Sobolev's inequality for an ellipsoidal well

A particle in three dimensions has H = −∇² − λv (ħ²/2m = 1), with v = 1/(s² + 1)³ and s² = x² + y² + 4z². Enclose the coupling λ* above which it binds.

Bounds are rounded outwards (lower ones down, upper ones up). Their gap and ratio come from the rounded numbers as printed.

Sobolev's inequality ∫|∇ψ|² ≥ 3(π/2)^(4/3)‖ψ‖₆² and Hölder's exclude binding while λ(∫v^(3/2))^(2/3) ≤ 3(π/2)^(4/3). The form s² has the matrix [[1, 0, 0], [0, 1, 0], [0, 0, 4]], with determinant 4 and trace 6. As ∫s²v^(3/2) ds = 8/105, ∫v^(3/2) = 4π·(8/105)/√4 = 16π/105, and λ* ≥ 3(11025π²/4096)^(1/3) > 8.95.

For a trial function f(s), cut off far out, |∇s|² averages to a third of the trace. Here f = 1/√(s² + 1) has ∫s²f′² ds = 3π/16 and ∫s²vf² ds = π/32, so λ* ≤ 2·(3π/16)/(π/32) = 12.

So 8.95 ≤ λ* ≤ 12.00, a gap of 25% of the upper bound. The bounds' ratio is 1.34, of which a factor 1.26 is the arithmetic over the geometric mean of the matrix's eigenvalues.